Quantum free energy of a tilted sextic well at T = 1/2

With ħ and Boltzmann's constant 1, H = p²/2 + V on the whole line, and V = (1/4)x⁶ + x² + (1/4)x. Bound F = −T ln Z, where Z = tr e^(−H/T).

Bounds are rounded outwards (lower ones down, upper ones up), and the gaps between them come from the printed numbers, unless stated otherwise.

Take a Gaussian state centred at −1/11 with variances 3/11 in x and 1 in p. By Wick, ⟨x⁶⟩ ≈ 0.33222 and ⟨x²⟩ ≈ 0.28099, so ⟨H⟩ ≈ 0.50000 + 0.08306 + 0.28099 − 0.02273 ≈ 0.8413. The variances' product is (n + ½)² = 3/11, and that Bose occupation n gives the entropy S = (n + 1)ln(n + 1) − n ln n ≈ 0.1071. Any state has ⟨H⟩ − TS ≥ F (Gibbs–Bogoliubov), so F ≤ 0.7878.

Oscillator states |n⟩ of frequency 21/11 about −1/11 have ⟨H⟩ ≈ 0.089826n³ + 0.14749n² + 1.6709n + 0.79853, whose lowest values are 0.799, 2.707, 5.449, 9.564, 15.591. By Peierls's inequality their Boltzmann factors sum to at most Z, so all those with n ≤ 39 together give F ≤ 0.7877.

From below, V = (13/12)x² + (1/4)x − 1/54 + P with P = ((1/4)x² + 1/6)(x² − 1/3)² ≥ 0. Dropping P lowers every level, and leaves a harmonic well with floor −185/5616 at −3/26 and ω² = 13/6. The floor plus T ln(2 sinh(ω/2T)), about −0.03294 + 0.70893, gives F ≥ 0.6759.

Golden–Thompson, tr e^(A+B) ≤ tr e^A e^B, puts F above its classical value: Z ≤ √(T/2π) ∫e^(−V/T). The first factor is 0.2821, and interval arithmetic puts the integral at most 1.2143, so F ≥ 0.5356. Keeping ω²(x + 1/8)²/2 with the kinetic energy, for ω = 7/4, Mehler's kernel gives Z ≤ √(ω/(2π sinh(ω/T))) ∫exp((κ(x + 1/8)² − V)/T) with κ = ω²/2 − Tω tanh(ω/2T) ≈ 0.7075. The first factor is 0.12976, and with κ unrounded the integral is at most 1.73265, so F ≥ 0.7462.

Jensen's inequality for paths about their centroid (Feynman–Hibbs) smears V with variance 1/(12T) = 1/6 into (1/4)x⁶ + (5/8)x⁴ + (21/16)x² + (1/4)x + 53/288. The same formula then bounds Z from below, with an integral of at least 0.6945, so F ≤ 0.8151. Binding paths to their centroid with frequency ω = 2 (Feynman–Kleinert) cuts the variance to v = (T/ω²)(u coth u − 1) ≈ 0.13433, where u = ω/2T, and adds T ln(sinh u/u) − ω²v/2 ≈ 0.0290. The potential is then about 0.25x⁶ + 0.5037x⁴ + 1.203x² + 0.25x + 0.1724. Unrounded, it gives an integral of at least 0.7428, so F ≤ 0.7815.

Another split, picked for its gap in a larger basis, is V = (37/12)x² + (1/4)x − 125/54 + P with P = ((1/4)x² + 5/6)(x² − 5/3)². Now keep P, and let Π project on the harmonic well's lowest states. The levels of ΠHΠ bound F from above. Replacing P by the smaller PΠ(ΠPΠ)⁻¹ΠP (Bazley–Fox) bounds it from below, and changes only finitely many harmonic levels, so the rest sum exactly. Gaps are relative to the estimated mean energy above V's minimum, Δ ≈ 0.851.
states | F ≥ | F ≤ | gap/Δ | time
2 | 0.760 | 0.831 | 8.3% | <0.01 s
4 | 0.7725 | 0.7782 | 0.67% | <0.01 s
6 | 0.7743 | 0.7756 | 0.15% | <0.01 s
8 | 0.77438 | 0.77466 | 0.033% | <0.01 s
12 | 0.774455 | 0.774472 | 0.0020% | <0.01 s
16 | 0.7744575 | 0.7744583 | 9.4×10⁻⁵% | <0.01 s
With 8 states the first levels lie in [0.7876, 0.7879], [2.601, 2.604], [4.846, 4.856], [7.49, 7.55], [10.49, 10.65]. With the first split, 12 states would leave an unrounded gap of 0.019% of Δ.

These are the bounds on F over a range of temperatures, with each simple method's parameters chosen anew.
T | harmonic: F ≥ | classical: F ≥ | Mehler: F ≥ | 16 states | Gaussian: F ≤ | Peierls: F ≤ | Hibbs: F ≤ | Kleinert: F ≤
2 | −0.511 | −0.245 | −0.157 | [−0.126, −0.125] | −0.028 | −0.063 | −0.121 | −0.123
1 | 0.453 | 0.460 | 0.591 | [0.621, 0.622] | 0.651 | 0.648 | 0.632 | 0.626
1/2 | 0.675 | 0.535 | 0.746 | [0.774, 0.775] | 0.788 | 0.788 | 0.816 | 0.782
1/4 | 0.702 | 0.424 | 0.751 | [0.787, 0.788] | 0.798 | 0.799 | 1.011 | 0.797
1/8 | 0.703 | 0.289 | 0.745 | [0.787, 0.788] | 0.798 | 0.799 | 2.192 | 0.798